The hyperfine ground state of a manganese ion with 13 nuclei

A spin 5/2, S₁, has H = Σ A S₁·I (model values, MHz) with 1 × ⁵⁵Mn (I = 5/2, A = 50), 2 × ¹⁴N (I = 1, A = 40), 6 × ¹⁴N (I = 1, A = 10) and 4 × ¹⁴N (I = 1, A = 1). Bound the lowest energy E₀.

Bounds are rounded outwards (lower ones down, upper ones up), term by term in the sums for δ. Errors come from the printed bounds.

E₀ is at least the sum of the minima of H's parts, and for spins a ≤ b a dot product lies between −a(b+1) and ab. Nucleus by nucleus, E₀ ≥ −50×(5/2)×(5/2 + 1) − 2×40×1×(5/2 + 1) − 6×10×1×(5/2 + 1) − 4×1×1×(5/2 + 1) = −941.5.

Call the groups' total spins S₂ to S₅. A star of bonds has no sign problem, so by Perron–Frobenius the ground state has each at its largest size, K = 5/2 for S₂, 2×1 = 2 for S₃, 6×1 = 6 for S₄ and 4×1 = 4 for S₅. Lieb–Mattis gives its total spin, S = |5/2 + 2 + 6 + 4 − 5/2| = 12. The collinear state gives E₀ ≤ −(5/2)×(50×5/2 + 40×2 + 10×6 + 1×4) = −672.5, and group by group E₀ ≥ −50×(5/2)×(5/2 + 1) − 40×2×(5/2 + 1) − 10×(5/2)×(6 + 1) − 1×(5/2)×(4 + 1) = −905.

Slice the couplings into nested layers, each with one coupling to a sum of spins S(…):
  10 S₁·S₂ ≥ −10×(5/2)×(5/2 + 1) = −87.5
  30 S₁·S(2,3) ≥ −30×(5/2)×(9/2 + 1) = −412.5
  9 S₁·S(2,3,4) ≥ −9×(5/2)×(21/2 + 1) = −258.75
  S₁·S(2,3,4,5) ≥ −1×(5/2)×(29/2 + 1) = −38.75
So E₀ ≥ −797.5.

Split S₁ into 5 spins 1/2, and minimize each alone. For spin 1/2 and A > 0 the ground state has every group up and the central spin down, mixed with single flip-flops. Its energy is −ΣAK/2 − δ, where the secular equation reads δ = Σ A²K/(2ΣAK + 2δ − A). Here 2ΣAK = 538 and A²K = 50²×5/2 = 6250, 40²×2 = 3200, 10²×6 = 600, 1²×4 = 4. The right side falls with δ, so upper and lower bounds alternate, starting from half the largest A:
  δ ≤ 25 gives δ ≥ 6250/538 + 3200/548 + 600/578 + 4/587 ≥ 11.61 + 5.83 + 1.03 + 0.006 = 18.476
  δ ≥ 18.476 gives δ ≤ 6250/524.952 + 3200/534.952 + 600/564.952 + 4/573.952 ≤ 11.91 + 5.99 + 1.07 + 0.007 = 18.977
  δ ≤ 18.977 gives δ ≥ 6250/525.954 + 3200/535.954 + 600/565.954 + 4/574.954 ≥ 11.883 + 5.97 + 1.06 + 0.006 = 18.919
  δ ≥ 18.919 gives δ ≤ 6250/525.838 + 3200/535.838 + 600/565.838 + 4/574.838 ≤ 11.886 + 5.972 + 1.061 + 0.007 = 18.926
So E₀ ≥ −5×(538/4 + 18.926) = −767.13.

From above, couple spins of sizes a and b to c (a ⊗ b → c), step by step. In a coupled state Sᵢ acts as gᵢS(X) (projection theorem), with g = 1 at first. Joining X to Y adds the energy G times the product S(X)·S(Y), where G = Σ A gᵢgⱼ over the bonds between them:
  Align S(2,3,4) to 21/2: g = 4/21 for spin 2, 5/21 for spin 5/2 and 4/7 for spin 6.
  S₁ with S(2,3,4), 5/2 ⊗ 21/2 → 8: product (72 − 8.75 − 120.75)/2 = −28.75, G = 50×(5/21) + 40×(4/21) + 10×(4/7) = 530/21, energy −30475/42; g scales by (8.75 − 28.75)/72 = −5/18 and 23/18.
  S(1,2,3,4) with S₅, 8 ⊗ 4 → 12: product (156 − 72 − 20)/2 = 32, G = 1×(−5/18) = −5/18, energy −80/9.
So E₀ ≤ −30475/42 − 80/9 < −734.48, with S = 12.

Diagonalizing 125 states certifies −761.41 ≤ E₀ ≤ −761.40 MHz. Measured from the upper end, and relative to the 88.9 that it gains below the collinear state, the errors are 203% for nuclei, 162% for groups, 41% for layers, 6.4% for δ and 30% for the coupled state. At total Sᶻ = 12, ⟨Sᶻ⟩ ≈ −2.105 for S₁, 2.274 for S₂, 1.867 for S₃, 5.964 for S₄ and 4.000 for S₅.